Building Bazley's bound for ¹Σ⁺, ³Σ⁺ and ³Π in BHeH⁶⁺ (line, R = 1.5 bohr)

Two electrons move in the continuum around fixed nuclei: B, H and He lie on a line in that order, with spacing R, where R = 1.5. In atomic units Ĥ = h₁ + h₂ + 1/r₁₂, with h = −∇²/2 − 5/r_B − 1/r_H − 2/r_He. Energies omit the nuclear repulsion, 2/1.5 + 5/1.5 + 10/3 = 8. The point group is C∞v, of whose rotations about the z axis only multiples of 45° are used to sort the states. In each of the sectors ¹Σ⁺ (totally symmetric), ³Σ⁺ and ³Π (transforming like x), the levels are E₀ ≤ E₁ ≤ …, with each multiplet counted once. Which configurations carry the lower bound on E₀?

Bounds are rounded outwards (lower ones down, upper ones up). Gaps and percentages come from the printed numbers.

The states of h below −1.98 are counted by the eigenvalues above 1 of its Birman–Schwinger kernel. Expanding that in 1518 Sturmians, with a bound on the rest, shows that eigenvalue number 19 is at most 0.955, so there are only 18: 8×σ + 4×π + δ. Gaussian orbitals |i⟩ approximate those, and 7×σ + 3×π + δ more, marked °, allow for correlation. Bounds on their residuals prove h ≥ Σ eᵢ|i⟩⟨i| − 1.98(1 − P), where P projects on all 33. These are the main ones used below, with their radius about the centre of charge, their mean inverse distance from each kind of centre (which shows where they sit) and their e:

orbital | √⟨r²⟩ | ⟨1/r_B⟩ | ⟨1/r_H⟩ | ⟨1/r_He⟩ | e
1σ | 0.995 | 5.00 | 0.67 | 0.33 | −13.836
2σ | 1.02 | 1.02 | 1.32 | 0.58 | −5.140
1π | 1.35 | 1.26 | 0.64 | 0.34 | −4.407
3σ | 1.95 | 0.53 | 0.75 | 1.77 | −4.360
4σ | 1.8 | 1.29 | 0.48 | 0.28 | −4.153
5σ | 1.6 | 0.79 | 1.14 | 0.89 | −3.150
2π | 1.8 | 0.59 | 0.72 | 0.53 | −2.916
6σ | 2.2 | 0.57 | 0.61 | 0.44 | −2.587
3π | 2.6 | 0.60 | 0.43 | 0.28 | −2.288
4π | 2.5 | 0.48 | 0.51 | 0.59 | −2.153
7σ | 3.1 | 0.60 | 0.33 | 0.23 | −2.128
9σ° | 2.0 | 0.77 | 1.37 | 0.67 | −1.441
5π° | 2.2 | 0.95 | 0.49 | 0.30 | −1.155
10σ° | 1.9 | 0.89 | 1.28 | 0.49 | −1.060
12σ° | 2.2 | 1.09 | 0.58 | 0.63 | −0.692
7π° | 1.2 | 3.38 | 0.66 | 0.33 | 5.105
15σ° | 1.2 | 7.67 | 0.64 | 0.33 | 9.158

Without repulsion a configuration has its bare energy, the sum of its e. A state with an electron outside P is only known to lie above −13.836 − 1.98 = −15.816, a ceiling on every bound from these orbitals. Bazley's projection restores part of the repulsion: by Cauchy–Schwarz, 1/r₁₂ is at least the operator that is (Q r₁₂ Q)⁻¹ on a set Q of configurations and 0 elsewhere, so that replacement lowers every level. A bound is set either by an eigenvalue of the matrix inside Q or by something left outside. Q starts from the lowest configuration. Each later step adds the lowest one outside if that holds the bound down, and otherwise the one that gains most at that step. The first few give a certificate: with their bare energies D on a diagonal and a rounded matrix M ≥ Q r₁₂ Q, completing squares in D + M⁻¹ − x leaves as many negative ones as there are eigenvalues below x. That is done with the exact M⁻¹ and shown rounded, without terms under 0.0005, and rounding M and x can leave it a little below the table's row for the same configurations. The conclusions use each table's last row, and not these short certificates.

¹Σ⁺ has 15·16/2 (σ⊗σ) + 7·8/2 (π⊗π) + 2·3/2 (δ⊗δ) = 151 configurations. From above, 128 correlated Gaussians give −24.7024, which leaves 2.9696 to recover from bare (1σ)².

added to Q | its bare energy | bound set by | E₀ ≥ | recovered
(1σ)² | −13.836 − 13.836 = −27.672 | Q's matrix | −25.388 | 76.9%
1σ 15σ° | −13.836 + 9.158 = −4.678 | Q's matrix | −25.335 | 78.7%
1σ 4σ | −13.836 − 4.153 = −17.989 | Q's matrix | −25.279 | 80.6%
1σ 12σ° | −13.836 − 0.692 = −14.528 | Q's matrix | −25.251 | 81.5%
1σ 7σ | −13.836 − 2.128 = −15.964 | Q's matrix | −25.219 | 82.6%
1σ 10σ° | −13.836 − 1.060 = −14.896 | Q's matrix | −25.196 | 83.4%
1σ 2σ | −13.836 − 5.140 = −18.976 | Q's matrix | −25.175 | 84.1%
all 151 |  | Q's matrix | −24.908 | 93.1%

For the first three, with x = −25.288:

rows of M | rows of M⁻¹, to four decimals | diagonal of D + M⁻¹ − x
0.439  −0.074  −0.101 | 2.3990  0.3840  0.2451 | 0.0150
−0.074  0.516  −0.084 | 0.3840  2.0234  0.1864 | 22.6334
−0.101  −0.084  1.120 | 0.2451  0.1864  0.9289 | 8.2279

The quadratic form is about 22.633(v₂ + 0.017v₁ + 0.008v₃)² + 8.226(v₃ + 0.029v₁)² + 0.0014v₁². Outside Q nothing is below 1σ 2σ at −18.976, so E₀ ≥ −25.288, against the table's −25.279.

³Σ⁺ has 15·14/2 (σ⊗σ) + 7·6/2 (π⊗π) + 2·1/2 (δ⊗δ) = 127 configurations. From above, 256 correlated Gaussians give −18.2024, which leaves 0.7736 to recover from bare 1σ 2σ.

added to Q | its bare energy | bound set by | E₀ ≥ | recovered
1σ 2σ | −13.836 − 5.140 = −18.976 | Q's matrix | −18.253 | 93.5%
1σ 6σ | −13.836 − 2.587 = −16.423 | Q's matrix | −18.246 | 94.4%
1σ 3σ | −13.836 − 4.360 = −18.196 | Q's matrix | −18.240 | 95.1%
1σ 10σ° | −13.836 − 1.060 = −14.896 | Q's matrix | −18.236 | 95.7%
1σ 5σ | −13.836 − 3.150 = −16.986 | Q's matrix | −18.232 | 96.2%
1σ 9σ° | −13.836 − 1.441 = −15.277 | Q's matrix | −18.229 | 96.6%
2σ 4σ | −5.140 − 4.153 = −9.293 | Q's matrix | −18.227 | 96.8%
all 127 |  | Q's matrix | −18.208 | 99.3%

For the first three, with x = −18.241:

rows of M | rows of M⁻¹, to four decimals | diagonal of D + M⁻¹ − x
1.383  −0.198  −0.502 | 0.7893  0.0743  0.1532 | 0.0543
−0.198  2.291  −0.091 | 0.0743  0.4441  0.0295 | 2.2621
−0.502  −0.091  2.631 | 0.1532  0.0295  0.4103 | 0.4553

The quadratic form is about 2.262(v₂ + 0.033v₁ + 0.013v₃)² + 0.455(v₃ + 0.335v₁)² + 0.0009v₁². Outside Q nothing is below 1σ 4σ at −17.989, so E₀ ≥ −18.241, against the table's −18.240.

³Π has 15·7 (σ⊗π) + 7·2 (π⊗δ) = 119 configurations. From above, 256 correlated Gaussians give −17.1798, which leaves 1.0632 to recover from bare 1σ 1π.

added to Q | its bare energy | bound set by | E₀ ≥ | recovered
1σ 1π | −13.836 − 4.407 = −18.243 | Q's matrix | −17.305 | 88.2%
1σ 3π | −13.836 − 2.288 = −16.124 | Q's matrix | −17.288 | 89.8%
1σ 5π° | −13.836 − 1.155 = −14.991 | Q's matrix | −17.266 | 91.9%
1σ 2π | −13.836 − 2.916 = −16.752 | Q's matrix | −17.255 | 92.9%
1σ 4π | −13.836 − 2.153 = −15.989 | Q's matrix | −17.244 | 94.0%
1σ 7π° | −13.836 + 5.105 = −8.731 | Q's matrix | −17.236 | 94.7%
1π 4σ | −4.407 − 4.153 = −8.560 | Q's matrix | −17.231 | 95.2%
all 119 |  | Q's matrix | −17.191 | 98.9%

For the first three, with x = −17.267:

rows of M | rows of M⁻¹, to four decimals | diagonal of D + M⁻¹ − x
1.066  −0.239  −0.179 | 0.9954  0.1455  0.1469 | 0.0194
−0.239  2.189  −0.549 | 0.1455  0.5169  0.1764 | 1.6599
−0.179  −0.549  1.757 | 0.1469  0.1764  0.6392 | 2.9152

The quadratic form is about 2.915(v₃ + 0.050v₁ + 0.060v₂)² + 1.649(v₂ + 0.083v₁)² + 0.0007v₁². Outside Q nothing is below 1σ 2π at −16.752, so E₀ ≥ −17.267, against the table's −17.266.

Taking out of the full Q every configuration with an orbital of one symmetry lowers the bounds by:

orbitals | ¹Σ⁺ | ³Σ⁺ | ³Π
σ | 2.764 (to bare (1σ)²) | 0.768 (to bare 1σ 2σ) | 1.052 (to bare 1σ 1π)
π | 0.087 | 0.004 | 1.052 (to bare 1σ 1π)
δ | 0.001 | under 0.001 | 0.010

The full bounds took 35 s. In the vector that attains each (uncertified), the slack comes from the projected repulsion and from replacing h by e. Those two parts reach from the unrounded bound up to that vector's own true energy, and so need not add up to the gap to the Gaussians' upper bound. That gap is also given relative to the ionization energy (the ion's ground energy, from a separate trial function, less this level's upper bound: −13.835 + 24.702 = 10.867 for ¹Σ⁺, −13.835 + 18.202 = 4.367 for ³Σ⁺, −13.835 + 17.179 = 3.344 for ³Π).

sector | leading weights | true − projected repulsion | ⟨h₁ + h₂⟩ − bare | gap
¹Σ⁺ | (1σ)² 0.992, 1σ 4σ 0.0024, 1σ 2σ 0.0013 | 2.8813 − 2.6686 = 0.2127 | 0.0080 | 0.2056 (1.9%)
³Σ⁺ | 1σ 2σ 0.842, 1σ 3σ 0.153, 1σ 5σ 0.0015 | 0.6399 − 0.6376 = 0.0023 | 0.0033 | 0.0056 (0.13%)
³Π | 1σ 1π 0.962, 1σ 2π 0.020, 1σ 3π 0.0096 | 0.9848 − 0.9770 = 0.0078 | 0.0054 | 0.0112 (0.33%)